Casimir inequalities for a spin-(½, ½, 3/2, 1, ½) Heisenberg branched chain with five sites and two pendant spins per cell

Each cell n ∈ ℤ has spins aₙ, bₙ, cₙ, dₙ and fₙ of lengths ½, ½, 3/2, 1 and ½ (ħ = 1), and

H = Σₙ [aₙ·bₙ + bₙ·cₙ + bₙ·fₙ + fₙ·bₙ₊₁ + cₙ·dₙ].

Bound the ground-state energy per cell, e, in exact rationals by adding angular momenta.

Bounds and percentage ranges are rounded outwards (lower ends down, upper ends up), but a fraction's decimal after ≈ is rounded to the nearest. The gap and percentages come from the printed bounds.

Averaged over n, let x = ⟨aₙ·bₙ⟩, y = ⟨bₙ·cₙ⟩, z = ⟨bₙ·fₙ + fₙ·bₙ₊₁⟩/2 and u = ⟨cₙ·dₙ⟩, so that e = x + y + 2z + u. A block here is two groups of spins, with one coupling inside each and one between them. The pairs in a group of total length A add up to [A(A + 1) − Σs(s + 1)]/2, and groups of lengths A ≥ B have a scalar product in [−B(A + 1), AB]. A block's lowest level, averaged over its images under the lattice's symmetries, is a linear inequality on the means, and a linear program combines these.

Single bonds give x ≥ −3/4, y ≥ −5/4, z ≥ −3/4 and u ≥ −5/2, so e ≥ −3/4 − 5/4 − 3/2 − 5/2 = −6.

Blocks of three spins:
- b₂·(f₁ + a₂) ≥ −½×(1 + 1), so x + z ≥ −1 (the last optimum had −3/2).
- b₁·(c₁ + f₁) ≥ −½×(2 + 1), so y + z ≥ −3/2 (was −2).
Then e = (x + z) + (y + z) + u ≥ −1 − 3/2 − 5/2 = −5. An optimal point is x = −1/2, y = −1, z = −1/2, u = −5/2.

Blocks of four spins:
- b₂·(f₁ + a₂ + c₂) ≥ −½×(5/2 + 1), so x + y + z ≥ −7/4 (was −2).
- b₂·(f₁ + a₂ + f₂) ≥ −½×(3/2 + 1), so x + 2z ≥ −5/4 (was −3/2).
- b₂·(f₁ + c₂ + f₂) ≥ −½×(5/2 + 1), so y + 2z ≥ −7/4 (was −2).
Then e = (2/3)(x + y + z) + (1/3)(x + 2z) + (1/3)(y + 2z) + u ≥ −7/6 − 5/12 − 7/12 − 5/2 = −14/3 ≈ −4.6667. An optimal point is x = −5/12, y = −11/12, z = −5/12, u = −5/2.

Blocks of five spins:
- b₂·(f₁ + a₂ + c₂ + f₂) ≥ −½×(3 + 1), so x + y + 2z ≥ −2 (was −13/6).
Then e = (x + y + 2z) + u ≥ −2 − 5/2 = −9/2 = −4.5. An optimal point is x = −1/4, y = −5/4, z = −1/4, u = −5/2. Such blocks of six gain nothing in x, y, z and u alone.

All two-group blocks of up to six among seven consecutive spins (ordered a₁, b₁, c₁, d₁, f₁, a₂, …), with 23 unknowns, stay at −9/2.

From above, take products of blocks in which two groups at full length are coupled to their least total spin. The projection theorem gives the moments, and a bond between blocks has their product. Periods of 1 and 2 cells were searched.
- Single spins, repeated every cell: point a₁, c₁, f₁ up and b₁, d₁ down. Then x = −1/4, y = −3/4, z = −1/4 and u = −3/2, so e ≤ −3.
- Pairs, repeated every cell: couple c₁ with d₁ to total spin ½, pointing up, so that ⟨c₁·d₁⟩ = −5/2, ⟨cᶻ₁⟩ = 5/6 and ⟨dᶻ₁⟩ = −1/3; point a₁, f₁ up and b₁ down. Then x = −1/4, y = −5/12, z = −1/4 and u = −5/2, so e ≤ −11/3 ≈ −3.6667.
- Up to five spins, repeated every cell: couple a₁ + c₁ + f₁ (spin 5/2) with b₁ + d₁ (spin 3/2) to total spin 1, pointing up, so that, for example, ⟨b₁·c₁⟩ = −21/20, ⟨c₁·d₁⟩ = −21/10, ⟨a₁·b₁⟩ = −7/20, ⟨a₁·d₁⟩ = −7/10, ⟨cᶻ₁⟩ = 21/20, ⟨aᶻ₁⟩ = 7/20, ⟨bᶻ₁⟩ = −1/4 and ⟨dᶻ₁⟩ = −1/2. Then x = −7/20, y = −21/20, z = (−7/80 − 7/20)/2 = −7/32 and u = −21/10, so e ≤ −63/16 = −3.9375.

Numerically, locally translation-invariant density matrices on 9 spins certify e ≥ −4.344 (3 s for the best cluster tried), and a matrix-product state of bond dimension 32 certifies e ≤ −4.332 (0.7 s). The gap between the rational bounds −9/2 and −63/16 is 0.563, about 13% of |e| ≈ 4.332. By the numerical bounds, the rational lower bound's own error is 27 to 30% of that gap.

The matrix-product state has x = −0.3417, y = −0.9290, z = −0.2995 and u = −2.4626 (uncertified). Its excess over −9/2 is the sum of each inequality's slack times its multiplier:

inequality | slack | multiplier | product
x + y + 2z ≥ −2 | 0.1303 | 1 | 0.1303
u ≥ −5/2 | 0.0374 | 1 | 0.0374

These products, from the rounded means, add up to 0.1677.